One- and two-photon Jaynes–Cummings model with a Stark term: second level of a sector

A doublet (σz = ±1, σ₊ = σ₋† = |↑⟩⟨↓|) couples to an untruncated oscillator a. In units of a's quantum,
H = a†a + 2.5σz + 0.1σz a†a + 0.25(a²σ₊ + a†²σ₋) + 1.5(aσ₊ + a†σ₋).
Enclose the second-lowest eigenvalue E among the states that H connects to |1,↓⟩ (one quantum).

Bounds are rounded outwards (lower ones down, upper ones up). Gaps and percentage errors come from the printed numbers.

a²σ₊ annihilates |1,↓⟩, and aσ₊ and a†²σ₋ alternately generate |1,↓⟩, |0,↑⟩, |2,↓⟩, |1,↑⟩, |3,↓⟩, …. In this chain d(n) = ⟨n|H|n⟩ and β(n) = ⟨n−1|H|n⟩², counting sites from 0.
|j+1,↓⟩: d(2j) = (j+1) − 2.5 − 0.1(j+1) = 0.9j − 1.6, β(2j) = 0.0625j(j+1).
|j,↑⟩: d(2j+1) = j + 2.5 + 0.1j = 1.1j + 2.5, β(2j+1) = 2.25(j+1).
Thus d = −1.6, 2.5, −0.7, 3.6, 0.2, 4.7, 1.1, 5.8, … and β = 0, 2.25, 0.125, 4.5, 0.375, 6.75, 0.75, 9, ….

For any weight q > 0, a link can lower the energy by at most qψ(n)² + (β/q)ψ(n−1)², by a completed square. So H ≥ diag R, with R(n) = d(n) − q(n) − β(n+1)/q(n+1) and q(0) = 0. For the tail, q(2j) = 0.25(j+1) and q(2j+1) = 0.75(j+1) give, for n ≥ 1,
R(2j) = 0.9j − 1.6 − 0.25(j+1) − 3 = 0.65j − 4.85,
R(2j+1) = 1.1j + 2.5 − 0.75(j+1) − 0.25(j+1) = 0.1j + 1.5.
Beyond site 9, R(n) ≥ R(10) = −1.6 ≥ x = −1.653, so there the pivots of H − x, eliminated inwards by p(n) = d(n) − x − β(n+1)/p(n+1), are at least q(n). From q(10) = 1.5, rounding down:
p(9): 8.553 − 1.875/1.5 → 7.303
p(8): 3.653 − 11.25/7.303 → 2.112
p(7): 7.453 − 1.25/2.112 → 6.861
p(6): 2.753 − 9/6.861 → 1.441
p(5): 6.353 − 0.75/1.441 → 5.832
p(4): 1.853 − 6.75/5.832 → 0.695
p(3): 5.253 − 0.375/0.695 → 4.713
p(2): 0.953 − 4.5/4.713 → −0.002
p(1): 4.153 + 0.125/0.002 → 66.653
p(0): 0.053 − 2.25/66.653 → 0.019
With one negative pivot, Sylvester's law of inertia allows at most one level below x, so E ≥ −1.653.

Cutting the chain after site 9 can only raise each level (Ritz). At x = −1.651, rounding up:
p(9): 8.551 → 8.551
p(8): 3.651 − 11.25/8.551 → 2.336
p(7): 7.451 − 1.25/2.336 → 6.916
p(6): 2.751 − 9/6.916 → 1.45
p(5): 6.351 − 0.75/1.45 → 5.834
p(4): 1.851 − 6.75/5.834 → 0.694
p(3): 5.251 − 0.375/0.694 → 4.711
p(2): 0.951 − 4.5/4.711 → −0.004
p(1): 4.151 + 0.125/0.004 → 35.401
p(0): 0.051 − 2.25/35.401 → −0.012
Two are negative, so E < −1.651.

Likewise, with more digits and enough sites to converge, for levels 1 to 3:
level | uncoupled | lower | upper
1 | −1.6 | −2.1118 | −2.1117
2 | −0.7 | −1.6519 | −1.6518
3 | 0.2 | −1.1305 | −1.1304
Levels 1 and 2 stay at least 0.459 apart.

Levels 1 to 3 have the mean spacing D ≈ 0.491. Each row is a separate certificate, whose pivots keep more digits than the worked ones.
last site kept | lower (pivots) | upper (chain cut there) | gap/D | time
1 | −4.20 (tail) | 3.00 | 15 | 4 ms
3 | −3.55 (tail) | −1.57 | 4.0 | 3 ms
5 | −2.90 (tail) | −1.64 | 2.6 | 5 ms
8 | −1.6551 | −1.6515 | 0.0073 | 3 ms
11 | −1.6518293 | −1.6518258 | 7.1e-6 | 4 ms
14 | −1.651827155 | −1.651827124 | 6.3e-8 | 4 ms
(tail): set by the least R further out.

The uncertified eigenvector's largest weights are 68% on |2,↓⟩, 14% on |1,↑⟩ and 11% on |3,↓⟩, with ⟨a†a⟩ ≈ 1.94 and ⟨σz⟩ ≈ −0.679. Second-order perturbation theory about site 2 gives −0.7 − 0.125/3.2 − 4.5/4.3 ≈ −1.786, which is too low by 27% of D.